The lowest [3,1]D level of four electrons on a many-valley donor of charge 17, from its neighbours in Z

In an isotropic effective-mass model, four electrons with spin and valley labels are bound to a fixed charge Z = 17. In the continuum and in effective hartree, H = Σᵢ(pᵢ²/2 − 17/rᵢ) + Σᵢ<ⱼ 1/rᵢⱼ. The sector [3,1]D has an orbital function of Young symmetry [3,1] (three electrons can share an orbital, but not four), L = 2 and even parity, with multiplets at E₁ ≤ E₂ ≤ …. Separate calculations give lower bounds on E₁ for two other values of the attracting charge Z, and for each a trial state with kinetic energy at most T, ⟨Σ1/rᵢ⟩ at least A and repulsion at most B:
Z | E₁ ≥ | T | A | B
10 | −134.7798 | 134.7777 | 28.9034 | 19.4798
18 | −465.5633 | 465.5605 | 53.7922 | 37.1397
What do these prove about E₁ at Z = 17, with no new integrals?

Bounds are rounded outwards (lower ones down, upper ones up), with square roots rounded up and E₁/Z² down. Gaps come from the printed bounds.

E₁ is a minimum over states, so each row gives an upper bound T − 17A + B. Shrinking all lengths by s makes that s²T − s(17A − B), whose least value is −(17A − B)²/(4T).
From Z = 10: 17A − B = 471.8780, so E₁ ≤ −337.1003 as it stands, and E₁ ≤ −413.0298 at s ≈ 1.7506.
From Z = 18: 17A − B = 877.3277, so E₁ ≤ −411.7672 as it stands, and E₁ ≤ −413.3210 at s ≈ 0.9422.

Without repulsion the sector begins with 1s³3d at −449.5556, so E₁ ≥ −(14/9)Z² ≥ −449.5556. Gaps below are measured from −413.3210, relative to the 36.2346 between these two.

1. In lengths 1/Z, H/Z² has a unit attracting charge and a positive repulsion of strength 1/Z. So E₁/Z² can only rise as Z falls, and E₁ ≥ (17/18)² × (−465.5633) ≥ −415.2710, a gap of 5.4%.
2. A minimum of linear functions of Z is concave, and lies above its chords. As 17 = (1/8)·10 + (7/8)·18, E₁ ≥ (1/8)(−134.7798) + (7/8)(−465.5633) ≥ −424.2154, a gap of 30%. Even −(14/9)Z² alone would lose (14/9) × 7 × 1 = 10.9 to this chord, against the 10.9 lost here.
3. Likewise E₁/Z² is concave in 1/Z. As 1/17 = (5/68)/10 + (63/68)/18, E₁ ≥ 289[(5/68)(−1.3477980) + (63/68)(−1.4369238)] ≥ −413.3771, a gap of 0.15%.
4. By the dilation above, √(−E₁) is a maximum of the linear functions (ZA − B)/(2√T), so it's convex in Z. Then √(−E₁) ≤ (1/8) × 11.609471 + (7/8) × 21.576916, and E₁ ≥ −413.3490, a gap of 0.077%.
5. Its slope never exceeds the limit √(14/9), so Z = 10 alone gives √(−E₁) ≤ 11.609471 + 7 × 1.247220, and E₁ ≥ −413.7161, a gap of 1.1%.

Thus −413.3490 ≤ E₁ ≤ −413.3210, by step 4. Uncertified, an interpolation of separate variational energies at Z = 4, 6, 10 and 18 gives E₁ ≈ −413.3238, and step 4 with those energies as inputs gives −413.3461. So of the gap of 0.0280, about 0.0028 is in the borrowed trial state, 0.0223 in the chord and 0.0029 in the given lower bounds.